Frustrating spins 1 on a tetrahedron with a dangling site on each vertex

All 8 sites have spin s = 1. H = Σ J Sᵢ·Sⱼ over 10 bonds:
J = 2 on 1–3, 2–3, 3–4
J = −1 on 1–5, 2–6, 3–7, 4–8
J = x on 1–2, 1–4, 2–4
As x rises from 0, bound the first point x* at which the ground state's total spin changes.

Bounds are rounded outwards (lower ones down, upper ones up), and the intercepts and slopes of the states' lines are rounded up. Percentages come from the printed bounds.

Write H = A + xB. For x ≤ 0, Lieb–Mattis applies to the sublattices {1,2,4,5,6,8} and {3,7}, of spins 6×1 = 6 and 2×1 = 2, so S = 4. Let E be the lowest energy with S = 4, and F that of the other 8 sectors. Certified diagonalization (<0.1 s) gives, at x = 0:
S | multiplets | energy ≥ | slope ⟨B⟩ ≤
0 | 91 | −9.114 | 1.121
1 | 232 | −9.936 | 1.893
2 | 280 | −10.532 | 2.256
3 | 238 | −11.122 | 2.638
4 | 154 | −11.672 | 3.000
5 | 76 | −11.075 | 3.000
6 | 28 | −10.231 | 3.000
7 | 7 | −5.124 | 3.001
The one sector left out has energy ≥ 1.999.

Split B into solvable pieces, with S(…) summing spins:
  0.5 S(1,2,4)² ≥ 0
Subtract the squares' s(s+1) terms, 1.5×2 = 3. So B ≥ −3. By Weyl, F ≥ −11.122 − 3x while E's state at x = 0 gives E ≤ −11.671 + 3x, so x* ≥ 0.549/6 ≥ 0.0915.

E and F are concave, so they lie above their chords and below their states' lines ⟨A⟩ + x⟨B⟩. The spin holds while one of E's lines is under F's chords, and has changed once one of F's lines is under E's chords. A coarse scan first finds the spin changed at x = 1, so start there.
x = 1: E ≥ −8.674 with line −9.527 + 0.854x, and F ≥ −9.328 (S = 2) with line −9.437 + 0.111x.
  −11.671 + 3x minus F's chord is −0.549 at 0 and 0.657 at 1, so x* ≥ 1×0.549/1.206 ≥ 0.45.
  −9.437 + 0.111x minus E's chord is 2.235 at 0 and −0.652 at 1, so x* ≤ 1×2.235/2.887 ≤ 0.78.
x = 0.6: E ≥ −9.872 with line −11.671 + 3x, and F ≥ −9.731 (S = 3) with line −10.832 + 1.837x.
  [0, 0.6] is safe: at worst, at 0.6, −9.871 < −9.731.
  −11.671 + 3x minus F's chord is −0.14 at 0.6 and 0.657 at 1, so x* ≥ 0.6 + 0.4×0.14/0.797 ≥ 0.670.
  −10.832 + 1.837x minus E's chord is 0.1422 at 0.6 and −0.321 at 1, so x* ≤ 0.6 + 0.4×0.1422/0.4632 ≤ 0.723.
x = 0.75: E ≥ −9.422 with line −11.671 + 3x, and F ≥ −9.481 (S = 3) with line −10.599 + 1.493x.
  −11.671 + 3x minus F's chord is −0.14 at 0.6 and 0.06 at 0.75, so x* ≥ 0.6 + 0.15×0.14/0.2 ≥ 0.7050.
  −10.599 + 1.493x minus E's chord is 0.1688 at 0.6 and −0.05725 at 0.75, so x* ≤ 0.6 + 0.15×0.1688/0.22605 ≤ 0.7121.
x = 0.71: E ≥ −9.5415 with line −11.6712 + 2.9998x, and F ≥ −9.5424 (S = 3) with line −10.6688 + 1.5866x.
  −11.6712 + 2.9998x minus F's chord is −0.14032 at 0.6 and 0.001058 at 0.71, so x* ≥ 0.6 + 0.11×0.14032/0.141378 ≥ 0.7091.
  −10.6688 + 1.5866x minus E's chord is 0.15516 at 0.6 and −0.000814 at 0.71, so x* ≤ 0.6 + 0.11×0.15516/0.155974 ≤ 0.7095.

So 0.7091 ≤ x* ≤ 0.7095. The width is 0.056% of the lower end, and Weyl's bound reached 13% of that end. To first order in x, S = 0 would cross at (−9.114 + 11.672)/(3 − 1.121) ≈ 1.36. Classical spins start to cant near 0.667. Further diagonalization finds a ground state with S = 3 at x = 0.711; S = 2 at x = 1; S = 0 at x = 1.5, 2 and 3; S = 1 at x = 5; S = 2 at x = 10.